Density-matrix bounds for 1H-tetrazole (CH₂N₄) as the N4–H2 bond stretches, (8e, 8o)

The model geometry is planar Cs, with these bond lengths in Å: C–N1 1.30; C–N4 1.35; N1–N2 1.33; N2–N3 1.26; N3–N4 1.34; C–H1 1.07; N4–H2 1.01. Angles: N1–C–N4 108°, N3–N4–C 107°, H1–C–N4 125°, H2–N4–C 131°. From there N4–H2 is set to r = 0.9, 1.01, 1.2, 1.5, 1.7, 2 and 2.5 Å, the pieces moving rigidly. At each point H is the Coulomb Hamiltonian of 8 electrons in the 8 natural orbitals of a ¹A′ CASSCF/6-31G solution, with 14 inner orbitals (13 a′, 1 a″) kept full. This finite model is defined by its integrals in double precision, and its lower bounds say nothing about the continuum.

Orbitals at 1.01 Å (Cs labels; main atomic weights):
1 (a′): σ(N4–H2); N4 2p 44%, H2 1s 31%
2 (a′): σ(C–N1); N1 2p 51%, C 2p 29%
3 (a″): π(C–N1, N1–N2); N1 2p 57%, C 2p 23%
4 (a″): π(N2–N3); N3 2p 45%, N2 2p 37%
5 (a″): π*(N2–N3, N3–N4); N3 2p 43%, N2 2p 41%
6 (a″): π*(C–N1); C 2p 47%, N1 2p 39%
7 (a′): σ*(C–N1); N1 2p 30%, C 2p 26%, C 2s 20%
8 (a′): σ*(N4–H2); H2 1s 55%, N4 2p 21%

E(r) is H's lowest singlet eigenvalue, in millihartree (mEh) from −256.585 hartree. The correlation energy will mean its depth below the restricted Hartree–Fock solution of H that is reached from Φ, the closed-shell determinant of these orbitals with most weight in that state. How do the lower bounds hold up along this path, and do MP2 or coupled cluster fall below them?

Energy bounds are rounded outwards (lower ones down, upper ones up), and MP2, CCSD and CCSD(T) energies towards E. The bounds' gaps, and the percentages that follow, come from the printed numbers.

⟨H⟩ is linear in the one- and two-electron density matrices (the moments), so its minimum under conditions that every state obeys is a lower bound, here certified in interval arithmetic. The minimizing moments are called the optimum. With annihilators a, occupations n = a†a and their total N, ⟨B†B⟩ ≥ 0 for any linear combination B of monomials aa (D), a†a† (Q) or a†a (G). For aaa (T1) or a†aa (T2), the three-electron terms cancel in ⟨B†B + BB†⟩ ≥ 0. The moments are spin-invariant, and obey the sum rules ⟨X(N − 8)⟩ = ⟨XS_z⟩ = 0 for X = 1 or a†a.

Full CI gives the trial state Ψ (¹A′), which is numerically exact, so the gaps below are the lower bounds' own slack.
r | natural occupations | weight of Φ | correlation energy | E ≤
0.9 Å | 1.99 1.98 1.94 1.91 0.09 0.06 0.02 0.01 | 0.91 | 112 | −103.473
1.01 Å | 1.98 1.98 1.94 1.91 0.09 0.06 0.02 0.02 | 0.91 | 115 | −115.240
1.2 Å | 1.98 1.97 1.94 1.91 0.09 0.06 0.03 0.02 | 0.90 | 120 | −91.598
1.5 Å | 1.98 1.94 1.93 1.91 0.09 0.07 0.06 0.02 | 0.88 | 132 | −26.357
1.7 Å | 1.98 1.94 1.91 1.87 0.13 0.09 0.06 0.02 | 0.86 | 144 | 13.277
2 Å | 1.98 1.94 1.91 1.74 0.26 0.09 0.06 0.02 | 0.80 | 168 | 57.247
2.5 Å | 1.98 1.94 1.91 1.43 0.57 0.09 0.06 0.02 | 0.65 | 221 | 91.287

Lower bounds, with each gap as a share of the correlation energy:
r | DQ | DQG | DQG+T1 | DQG+T1+T2
0.9 Å | −514 (367%) | −112.09 (7.7%) | −105.138 (1.5%) | −103.730 (0.23%)
1.01 Å | −701 (509%) | −124.11 (7.7%) | −117.008 (1.5%) | −115.509 (0.23%)
1.2 Å | −882 (659%) | −101.00 (7.8%) | −93.596 (1.7%) | −91.891 (0.24%)
1.5 Å | −983 (725%) | −36.96 (8.0%) | −28.85 (1.9%) | −26.703 (0.26%)
1.7 Å | −992 (698%) | 1.78 (8.0%) | 10.40 (2.0%) | 12.888 (0.27%)
2 Å | −970 (611%) | 44.59 (7.5%) | 53.89 (2.0%) | 56.789 (0.27%)
2.5 Å | −915 (455%) | 77.89 (6.1%) | 87.61 (1.7%) | 90.769 (0.23%)
mean seconds | 0.3 | 0.5 | 1.0 | 7.5

Next is the DQG optimum, uncertified. An eigenvalue is the least value of a condition's mean square over B with coefficients of norm 1 (– if above −10⁻⁵).
r | DQG gap | largest difference from Ψ's occupations | T1 eigenvalue | T2 eigenvalue | gap closed by T1
0.9 Å | 8.617 | 0.010 | −0.0085 | −0.014 | 81%
1.01 Å | 8.87 | 0.010 | −0.0087 | −0.015 | 80%
1.2 Å | 9.402 | 0.010 | −0.0090 | −0.017 | 79%
1.5 Å | 10.603 | 0.011 | −0.012 | −0.030 | 76%
1.7 Å | 11.497 | 0.012 | −0.013 | −0.027 | 75%
2 Å | 12.657 | 0.015 | −0.014 | −0.024 | 73%
2.5 Å | 13.397 | 0.018 | −0.018 | −0.027 | 73%

At 1.01 Å, Ψ has the leading weights |22220000⟩ 0.908, |22202000⟩ 0.036, |22020200⟩ 0.014 (digits are occupations of that point's natural orbitals, in order). The DQG optimum violates T1, for example on orbitals 3 [π(C–N1, N1–N2)], 4 [π(N2–N3)], 5 [π*(N2–N3, N3–N4)] and 6 [π*(C–N1)]. Take B₁ = a₆↓a₆↑a₅↑ and B₂ = a₅↑a₄↓a₃↑ (braces are anticommutators).
rounded mean of | Ψ | DQG
{B₁†, B₁} = n₅↑n₆↑n₆↓ + (1−n₅↑)(1−n₆↑)(1−n₆↓) = 1 − n₅↑ − n₆↑ − n₆↓ + n₅↑n₆↑ + n₅↑n₆↓ + n₆↑n₆↓ | 0.9213 | 0.9320
{B₂†, B₂} = n₃↑n₄↓n₅↑ + (1−n₃↑)(1−n₄↓)(1−n₅↑) | 0.0044 | −0.0005
{B₁†, B₂} = [n₅↑ + (1−n₅↑)]a†₆↑a†₆↓a₄↓a₃↑ = a†₆↑a†₆↓a₄↓a₃↑ | 0.0485 | 0.0501
The last column's −0.0005 for B₂ is already impossible, and the cross term makes it worse. For B = B₁ − 12B₂, ⟨B†B + BB†⟩ = 0.9320 − 144×0.0005 − 24×0.0501 = −0.3424, against 0.3909 in Ψ. Alone, this 2×2 block gives E ≥ −123.91, closing 2.3% of the gap.

That optimum also violates T2, for example on orbitals 3 [π(C–N1, N1–N2)], 4 [π(N2–N3)], 5 [π*(N2–N3, N3–N4)] and 6 [π*(C–N1)]. Take B₁ = a†₄↑a₅↑a₃↑ and B₂ = a†₅↓a₆↓a₅↑.
rounded mean of | Ψ | DQG
{B₁†, B₁} = n₃↑(1−n₄↑)n₅↑ + (1−n₃↑)n₄↑(1−n₅↑) = n₄↑ − n₃↑n₄↑ + n₃↑n₅↑ − n₄↑n₅↑ | 0.0599 | 0.0542
{B₂†, B₂} = n₅↑(1−n₅↓)n₆↓ + (1−n₅↑)n₅↓(1−n₆↓) | 0.0047 | 0.0016
{B₁†, B₂} = −[n₅↑ + (1−n₅↑)]a†₃↑a†₅↓a₆↓a₄↑ = −a†₃↑a†₅↓a₆↓a₄↑ | −0.0141 | −0.0168
In the last column the cross term's size exceeds the Cauchy–Schwarz limit √(0.0542×0.0016) = 0.0093. For B = B₁ + 3B₂, ⟨B†B + BB†⟩ = 0.0542 + 9×0.0016 − 6×0.0168 = −0.0322, against 0.0176 in Ψ. Alone, this 2×2 block gives E ≥ −123.93, closing 2.0% of the gap.

At 2.5 Å, where the DQG gap is largest in mEh, Ψ has the leading weights |22220000⟩ 0.654, |22202000⟩ 0.262, |22020200⟩ 0.025. The DQG optimum violates T1, for example on orbitals 2 [π(C–N1, N1–N2)], 3 [π(N2–N3)], 6 [π*(N2–N3, N3–N4)] and 7 [π*(C–N)]. Take B₁ = a₇↑a₃↑a₂↓ and B₂ = a₆↑a₃↑a₂↓.
rounded mean of | Ψ | DQG
{B₁†, B₁} = n₂↓n₃↑n₇↑ + (1−n₂↓)(1−n₃↑)(1−n₇↑) = 1 − n₂↓ − n₃↑ − n₇↑ + n₂↓n₃↑ + n₂↓n₇↑ + n₃↑n₇↑ | 0.009 | 0.003
{B₂†, B₂} = n₂↓n₃↑n₆↑ + (1−n₂↓)(1−n₃↑)(1−n₆↑) | 0.007 | 0.001
{B₁†, B₂} = [n₂↓n₃↑ − (1−n₂↓)(1−n₃↑)]a†₇↑a₆↑ = −(1 − n₂↓ − n₃↑)a†₇↑a₆↑ | 0.003 | 0.008
In the last column the cross term's size exceeds the Cauchy–Schwarz limit √(0.003×0.001) = 0.002. For B = B₁ − B₂, ⟨B†B + BB†⟩ = 0.003 + 0.001 − 2×0.008 = −0.012, against 0.010 in Ψ. Alone, this 2×2 block gives E ≥ 78.21, closing 2.4% of the gap.

That optimum also violates T2, for example on orbitals 3 [π(N2–N3)], 4 [σ(N4–H2)] and 5 [σ*(N4–H2)]. For B = a†₃↓a₅↑a₄↓, {B†, B} = (1−n₃↓)n₄↓n₅↑ + n₃↓(1−n₄↓)(1−n₅↑) = n₃↓ − n₃↓n₄↓ − n₃↓n₅↑ + n₄↓n₅↑ has the mean 0.001 in Ψ, but −0.007 in that optimum. Alone, this inequality gives E ≥ 78.08, closing 1.4% of the gap.

MP2, CCSD (iterated from the CISD amplitudes) and CCSD(T) are floating-point values for the same H, on the restricted Hartree–Fock solution that Φ relaxes to. A ? means that the printed bounds do not decide. Unmarked values lie above E.
r | HOMO–LUMO gap (hartree) | MP2 | CCSD | CCSD(T)
0.9 Å | 0.62 | −71.2 | −102.82 | −103.274
1.01 Å | 0.62 | −81.8 | −114.57 | −115.04
1.2 Å | 0.62 | −55.5 | −90.89 | −91.39
1.5 Å | 0.60 | 16.1 | −25.52 | −26.11
1.7 Å | 0.49 | 62.1 | 14.26 | 13.56
2 Å | 0.38 | 119.6 | 58.57 | 57.51
2.5 Å | 0.29 | 181.3 | 93.18 | 90.86 ?
None of the values shown falls below a lower bound.

One point's lower bound and another's upper bound enclose E(2.5 Å) − E(1.01 Å), which the trial energies put at 206.527.
conditions | at least | at most | width over that
DQG | 77.89 − (−115.240) = 193.13 | 91.287 − (−124.11) = 215.397 | 11%
DQG+T1 | 87.61 − (−115.240) = 202.85 | 91.287 − (−117.008) = 208.295 | 2.6%
DQG+T1+T2 | 90.769 − (−115.240) = 206.009 | 91.287 − (−115.509) = 206.796 | 0.38%
DQG proves that 1.01 Å is the lowest of these points in this orbital space, whereas DQ cannot rule out 0.9 Å, 1.2 Å, 1.5 Å, 1.7 Å, 2 Å or 2.5 Å.